Model of an ion on its third red and first blue sidebands with a Kerr term: lowest level of a sector

A doublet (σz = ±1, σ₊ = σ₋† = |↑⟩⟨↓|) couples to an untruncated oscillator a. In units of a's quantum,
H = a†a + 2.5σz + 0.5a†²a² + 0.05(a³σ₊ + a†³σ₋) + 0.4(a†σ₊ + aσ₋).
Enclose the lowest energy E among the states that H connects to |0,↑⟩ (no quanta).

Bounds are rounded outwards (lower ones down, upper ones up). Gaps, misses and percentage errors come from the printed numbers.

aσ₋ annihilates |0,↑⟩, and a†³σ₋ and a†σ₊ alternately generate |0,↑⟩, |3,↓⟩, |4,↑⟩, |7,↓⟩, |8,↑⟩, …. In this chain d(n) = ⟨n|H|n⟩ and β(n) = ⟨n−1|H|n⟩², counting sites from 0.
|4j,↑⟩: d(2j) = 4j + 2.5 + 0.5(4j)(4j−1) = 8j² + 2j + 2.5, β(2j) = 0.16(4j).
|4j+3,↓⟩: d(2j+1) = (4j+3) − 2.5 + 0.5(4j+3)(4j+2) = 8j² + 14j + 3.5, β(2j+1) = 0.0025(4j+3)(4j+2)(4j+1).
Thus d = 2.5, 3.5, 12.5, 25.5, 38.5, 63.5, 80.5, 117.5, … and β = 0, 0.015, 0.64, 0.525, 1.28, 2.475, 1.92, 6.825, ….

For any weight q > 0, a link can lower the energy by at most qψ(n)² + (β/q)ψ(n−1)², by a completed square. So H ≥ diag R, with R(n) = d(n) − q(n) − β(n+1)/q(n+1) and q(0) = 0. The weights q(2j) = 4j and q(2j+1) = 0.125(4j+3)(4j+2) give
R(2j) = 8j² + 2j + 2.5 − 4j − 0.02(4j+1) = 8j² − 2.08j + 2.48,
R(2j+1) = 8j² + 14j + 3.5 − 0.125(4j+3)(4j+2) − 0.16 = 6j² + 11.5j + 2.59.
So R = 2.48, 2.59, 8.4, 20.09, 30.32, … and E ≥ R(0) = 2.48.

Now keep sites 0 to 3 exact. For the tail, q(2j) = 2(4j) and q(2j+1) = 0.5(4j+3)(4j+2) give
R(2j) = 8j² + 2j + 2.5 − 2(4j) − 0.005(4j+1) = 8j² − 6.02j + 2.495,
R(2j+1) = 8j² + 14j + 3.5 − 0.5(4j+3)(4j+2) − 0.08 = 4j + 0.42.
Beyond site 3, R(n) ≥ R(5) = 8.42 ≥ x = 2.4841, so there the pivots of H − x, eliminated inwards by p(n) = d(n) − x − β(n+1)/p(n+1), are at least q(n). From q(4) = 16, rounding down:
p(3): 23.0159 − 1.28/16 → 22.9359
p(2): 10.0159 − 0.525/22.9359 → 9.993
p(1): 1.0159 − 0.64/9.993 → 0.9518
p(0): 0.0159 − 0.015/0.9518 → 0.0001
All are positive, so E ≥ 2.4841. The state ψ = (100, −13, 1) has Σψ² = 10170 and Σdψ² = 25000 + 591.5 + 12.5 = 25604, and the links subtract 2(1300√0.015 + 13√0.64) ≥ 339.2, so ⟨H⟩ ≤ (25604 − 339.2)/10170 ≤ 2.4843.

The coupling lowers the level by S = d(0) − E ≈ 0.0158. Each row is a separate certificate, whose pivots keep more digits than the worked ones.
last site kept | lower (pivots) | upper (chain cut there) | gap/S | time
1 | 2.4839 | 2.4853 | 0.089 | 4 ms
2 | 2.4842387 | 2.4842414 | 1.7e-4 | 3 ms
3 | 2.4842389850 | 2.4842389934 | 5.3e-7 | 4 ms

The bound 2.48 misses by 27% of S, of which 57% is ⟨R⟩ − R(0) and 43% the dropped squares. Uncertified, ⟨a†a⟩ ≈ 0.0493 and ⟨σz⟩ ≈ 0.967.

Second-order perturbation theory about site 0 gives 2.5 − 0.015/1 ≈ 2.485000, which is too high by 4.8% of S. Fourth order adds (0.015/1²)(0.015/1 − 0.64/10) ≈ −0.000735, and the sum, 2.484265, is too high by 0.16% of S.

With the couplings scaled by λ, new round weights, and the miss and S taken from each row's upper bound:
λ | bound from the least R | E | its miss/S
0.25 | 2.498750 | [2.499059, 2.499060] | 33%
0.5 | 2.49500 | [2.49620, 2.49621] | 32%
1.5 | 2.45500 | [2.46223, 2.46224] | 19%
2 | 2.42000 | [2.42655, 2.42656] | 8.9%
3 | 2.2400 | [2.2878, 2.2879] | 23%